Ground-state bootstrap of a soft mode with two components

On the whole of ℝ², with ħ = 1, H = ½(p_x² + p_y²) + V and
  V = 0.25(x² + y²) + 0.25(x² + y²)² + 0.25(x² + y²)³ − 2(x³ − 3xy²).
Bound the ground energy E₀ on both sides.

Bounds, including derived ones, are rounded outwards (lower ones down, upper ones up). Widths, growth factors and percentages come from the printed numbers, and keep two significant digits.

Expanded, V = 0.25x⁶ + 0.75x⁴y² + 0.75x²y⁴ + 0.25y⁶ + 0.25x⁴ + 0.5x²y² + 0.25y⁴ − 2x³ + 6xy² + 0.25x² + 0.25y². The ground state is invariant under y → −y. The partial derivatives of V are
  V_x = 1.5x⁵ + 3x³y² + 1.5xy⁴ + x³ + xy² − 6x² + 6y² + 0.5x
  V_y = 1.5x⁴y + 3x²y³ + 1.5y⁵ + x²y + y³ + 12xy + 0.5y
Stationarity, ⟨[H, O]⟩ = 0, gives
  O = xp_x: ⟨p_x²⟩ = 1.5⟨x⁶⟩ + 3⟨x⁴y²⟩ + 1.5⟨x²y⁴⟩ + ⟨x⁴⟩ + ⟨x²y²⟩ − 6⟨x³⟩ + 6⟨xy²⟩ + 0.5⟨x²⟩
  O = yp_y: ⟨p_y²⟩ = 1.5⟨x⁴y²⟩ + 3⟨x²y⁴⟩ + 1.5⟨y⁶⟩ + ⟨x²y²⟩ + ⟨y⁴⟩ + 12⟨xy²⟩ + 0.5⟨y²⟩
  O = p_x: 1.5⟨x⁵⟩ + 3⟨x³y²⟩ + 1.5⟨xy⁴⟩ + ⟨x³⟩ + ⟨xy²⟩ − 6⟨x²⟩ + 6⟨y²⟩ + 0.5⟨x⟩ = 0
So E₀ = ⟨ε⟩, with ε = x⁶ + 3x⁴y² + 3x²y⁴ + y⁶ + 0.75x⁴ + 1.5x²y² + 0.75y⁴ − 5x³ + 15xy² + 0.5x² + 0.5y².

Every state has ⟨O†O⟩ ≥ 0, and the ground state also has ⟨O†[H, O]⟩ ≥ 0, as O cannot lower its energy. For O = ∂_x + W, with a polynomial W, these are ⟨P⟩ ≥ 0 and ⟨N⟩ ≥ 0, where
  P = xV_x + W² − W_x, N = ½V_xx − 2WV_x + 0.5|∇W|², and likewise in the other variables.

From below:
  O = ∂_x + 0.7x − 0.8x² + 0.8y² + 0.4x³ + 0.4xy²: P₁ = 1.66x⁶ + 3.32x⁴y² + 1.66x²y⁴ − 0.64x⁵ + 0.64xy⁴ + 2.2x⁴ + 0.28x²y² + 0.64y⁴ − 7.12x³ + 7.12xy² − 0.21x² − 0.4y² + 1.6x − 0.7
  O = ∂_y + 0.7y + 1.7xy + 0.4x²y + 0.4y³: P₂ = 1.66x⁴y² + 3.32x²y⁴ + 1.66y⁶ + 1.36x³y² + 1.36xy⁴ + 4.45x²y² + 1.56y⁴ + 14.38xy² − 0.4x² − 0.21y² − 1.7x − 0.7
  ε − 0.5P₁ − 0.5P₂ = 0.17x⁶ + 0.51x⁴y² + 0.51x²y⁴ + 0.17y⁶ + 0.32x⁵ − 0.68x³y² − xy⁴ − 0.35x⁴ − 0.865x²y² − 0.35y⁴ − 1.44x³ + 4.25xy² + 0.805x² + 0.805y² + 0.05x + 0.7
This equals −0.14 + Σ vᵀGv, where the positive pivots of G's Gaussian elimination show that it is a sum of squares:
  v = (xy², x³, y², x², x, 1), G = [0.43198, 0.034, −0.2282, 0.0648, −0.4168, 0.3387; 0.034, 0.17, −0.1112, 0.16, −0.4036, −0.121; −0.2282, −0.1112, 0.461, −0.1272, 0.6093, −0.3295; 0.0648, 0.16, −0.1272, 0.4572, −0.599, −0.336; −0.4168, −0.4036, 0.6093, −0.599, 1.477, 0.025; 0.3387, −0.121, −0.3295, −0.336, 0.025, 0.84], pivots ≈ 0.43, 0.17, 0.29, 0.30, 0.020, 0.033
  v = (y³, x²y, xy, y), G = [0.17, 0.03901, −0.2718, −0.4055; 0.03901, 0.442, −0.2936, −0.4325; −0.2718, −0.2936, 1.088, 1.177; −0.4055, −0.4325, 1.177, 1.464], pivots ≈ 0.17, 0.43, 0.53, 0.0029
Hence E₀ ≥ −0.14.

From above:
  O = ∂_x + 3.6x: N₃ = −10.8x⁶ − 21.6x⁴y² − 10.8x²y⁴ − 3.45x⁴ − 2.7x²y² + 0.75y⁴ + 43.2x³ − 43.2xy² − 2.1x² + 0.5y² − 6x + 6.73
  O = ∂_y + 3.6y: N₄ = −10.8x⁴y² − 21.6x²y⁴ − 10.8y⁶ + 0.75x⁴ − 2.7x²y² − 3.45y⁴ − 86.4xy² + 0.5x² − 2.1y² + 6x + 6.73
  −ε − 0.12N₃ − 0.12N₄ = 0.296x⁶ + 0.888x⁴y² + 0.888x²y⁴ + 0.296y⁶ − 0.426x⁴ − 0.852x²y² − 0.426y⁴ − 0.184x³ + 0.552xy² − 0.308x² − 0.308y² − 1.6152
This equals −2.42 + Σ vᵀGv:
  v = (xy², x³, y², x², x, 1), G = [0.67, 0.1045, 0, 0.016, −0.344, 0.235; 0.1045, 0.296, −0.016, 0, −0.379, −0.068; 0, −0.016, 0.316, 0.286, 0.041, −0.432; 0.016, 0, 0.286, 0.332, −0.024, −0.445; −0.344, −0.379, 0.041, −0.024, 0.582, 0; 0.235, −0.068, −0.432, −0.445, 0, 0.8048], pivots ≈ 0.67, 0.28, 0.32, 0.072, 0.0043, 0.034
  v = (y³, x²y, y), G = [0.296, 0.109, −0.371; 0.109, 0.679, −0.368; −0.371, −0.368, 0.556], pivots ≈ 0.30, 0.64, 0.0072
Hence E₀ ≤ 2.42.

Give weight 1 to x and y and weight 3 to each momentum. Both conditions, for all O up to a total weight, and stationarity, for products of two such O, form a semidefinite program in the moments. Its least and greatest ⟨H⟩ bound E₀, and its duals are checked exactly. The width between the bounds is relative to the zero-point energy, E₀ − min V ≈ 3.23.

constraints | free moments | lower | upper | width | seconds
⟨V⟩ with position moments only | 15 | −2.1569 | none | — | 0.02
weight 3, without ⟨O†[H, O]⟩ ≥ 0 | 14 | 0.16 | none | — | 0.02
weight 3 (12 operators) | 19 | 0.16 | 2.00 | 0.57 | 0.04
weight 4 (21 operators) | 34 | 1.017 | 1.46 | 0.14 | 0.09
weight 5 (33 operators) | 52 | 1.052 | 1.37 | 0.098 | 0.3
weight 6 (51 operators) | 70 | 1.07080 | 1.119 | 0.015 | 1
weight 7 (75 operators) | 97 | 1.0709954 | 1.071013 | 5.4×10⁻⁶ | 3
weight 8 (105 operators) | 130 | 1.07099725 | 1.07099757 | 9.9×10⁻⁸ | 13

Trial states give E₀ ≤ 1.35 (Hartree product) and E₀ ≤ 1.07099735 (44 oscillator states a variable). The bootstrap's upper bound passes the first at weight 6.

With constraints left out at weight 7, each bound's distance from the opposite end of the best interval, [1.07099725, 1.07099735], grows by the factor in brackets:

restriction | lower | upper
momenta appear in no product | 1.057 (×7200) | 1.68 (×39000)
⟨O†O⟩ only without momenta | 1.07039 (×310) | 1.0758 (×300)
⟨O†O⟩ only to weight 6 | 1.070967 (×16) | 1.0721 (×70)
no O of weight 7 acts on x | 1.07087 (×65) | 1.093 (×1400)
no O of weight 7 acts on y | 1.07085 (×76) | 1.100 (×1800)

The same constraints bound other means. The further columns are uncertified.

mean of | certified at weight 7 | a loose optimum at weight 3, without ⟨O†[H, O]⟩ ≥ 0 | Hartree product state
x | [−0.00002, 0.00003] | 0 within 10⁻⁴ | −0.19
x² | [0.40221, 0.40224] | 0.84 | 0.27
y² | [0.40221, 0.40224] | 0.84 | 0.36
x²y² | [0.14488, 0.14490] | 0.37 | 0.095
x⁴ | [0.43464, 0.43470] | 1.12 | 0.18
p_x² | [0.99726, 0.99731] | 1.18 | 1.19

The covariance of x² and y² is in [−0.01692, −0.01687], so they are anticorrelated. A Gaussian with variances 0.25 and 0.25 gives E₀ ≤ 1.438, above the best upper bound by 11% of the zero-point energy. The harmonic approximation min V + ½Σω, with min V ≈ −2.157 and ω ≈ 4.41, 5.04, gives 2.568, which is provably too high.